Anisotropic chiral Rabi model: lowest level of a sector

A doublet (σz = ±1, σ₊ = σ₋† = |↑⟩⟨↓|) couples to untruncated oscillators a and b. In units of a's quantum,
H = a†a + b†b + 0.5σz + 0.6(aσ₊ + a†σ₋) + 0.2(b†σ₊ + bσ₋).
Enclose the lowest energy E among the states that H connects to |0,0,↑⟩ (no quanta in a, none in b).

Bounds, which may include a small safety margin, are rounded outwards (lower ones down, upper ones up). Gaps and misses come from the printed numbers.

bσ₋ annihilates |0,0,↑⟩, and a†σ₋ and b†σ₊ alternately generate |0,0,↑⟩, |1,0,↓⟩, |1,1,↑⟩, |2,1,↓⟩, |2,2,↑⟩, …. In this chain d(n) = ⟨n|H|n⟩ and β(n) = ⟨n−1|H|n⟩², counting sites from 0.
|j,j,↑⟩: d(2j) = j + j + 0.5 = 2j + 0.5, β(2j) = 0.04j.
|j+1,j,↓⟩: d(2j+1) = (j+1) + j − 0.5 = 2j + 0.5, β(2j+1) = 0.36(j+1).
Thus d = 0.5, 0.5, 2.5, 2.5, 4.5, 4.5, 6.5, 6.5, … and β = 0, 0.36, 0.04, 0.72, 0.08, 1.08, 0.12, 1.44, ….

For any weight q > 0, a link can lower the energy by at most qψ(n)² + (β/q)ψ(n−1)², by a completed square. So H ≥ diag R, with R(n) = d(n) − q(n) − β(n+1)/q(n+1) and q(0) = 0. The weights q(2j) = 2j and q(2j+1) = 0.6(j+1) give
R(2j) = 2j + 0.5 − 2j − 0.6 = −0.1,
R(2j+1) = 2j + 0.5 − 0.6(j+1) − 0.02 = 1.4j − 0.12.
So R = −0.1, −0.12, −0.1, 1.28, −0.1, … and E ≥ R(1) = −0.12.

Now keep sites 0 to 3 exact. For the tail, q(2j) = 1.25j and q(2j+1) = 1.25(j+1) give
R(2j) = 2j + 0.5 − 1.25j − 0.288 = 0.75j + 0.212,
R(2j+1) = 2j + 0.5 − 1.25(j+1) − 0.032 = 0.75j − 0.782.
Beyond site 3, R(n) ≥ R(5) = 0.718 ≥ x = −0.11, so there the pivots of H − x, eliminated inwards by p(n) = d(n) − x − β(n+1)/p(n+1), are at least q(n). From q(4) = 2.5, rounding down:
p(3): 2.61 − 0.08/2.5 → 2.578
p(2): 2.61 − 0.72/2.578 → 2.33
p(1): 0.61 − 0.04/2.33 → 0.592
p(0): 0.61 − 0.36/0.592 → 0.001
All are positive, so E ≥ −0.11. The state ψ = (20, −20, 2, −1) has Σψ² = 805 and Σdψ² = 200 + 200 + 10 + 2.5 = 412.5, and the links subtract 2(400√0.36 + 40√0.04 + 2√0.72) ≥ 499.39, so ⟨H⟩ ≤ (412.5 − 499.39)/805 ≤ −0.107.

The coupling lowers the level by S = d(0) − E ≈ 0.609. Each row is a separate certificate, whose pivots keep more digits than the worked ones.
last site kept | lower (pivots) | upper (chain cut there) | gap/S | time
1 | −0.117 | −0.099 | 0.030 | 2 ms
2 | −0.10869 | −0.10771 | 0.0016 | 3 ms
3 | −0.108649 | −0.108635 | 2.3e-5 | 3 ms
4 | −0.10864261 | −0.10864214 | 7.7e-7 | 3 ms
5 | −0.1086425195 | −0.1086425167 | 4.6e-9 | 3 ms

The bound −0.12 misses by 1.9% of S, of which 92.0% is ⟨R⟩ − R(1) and 8.0% the dropped squares. Uncertified, ⟨a†a⟩ ≈ 0.510, ⟨b†b⟩ ≈ 0.00412 and ⟨σz⟩ ≈ −0.011.

Site 0 has the same d as a neighbour, so nondegenerate perturbation theory about it doesn't exist.

With the couplings scaled by λ, new round weights, and the miss and S taken from each row's upper bound:
λ | bound from the least R | E | its miss/S
0.25 | 0.348750 | [0.349411, 0.349412] | 0.44%
0.5 | 0.19500 | [0.19774, 0.19775] | 0.91%
1.5 | −0.4450 | [−0.4193, −0.4192] | 2.8%
2 | −0.7800 | [−0.7350, −0.7349] | 3.7%
3 | −1.4800 | [−1.3861, −1.3860] | 5.0%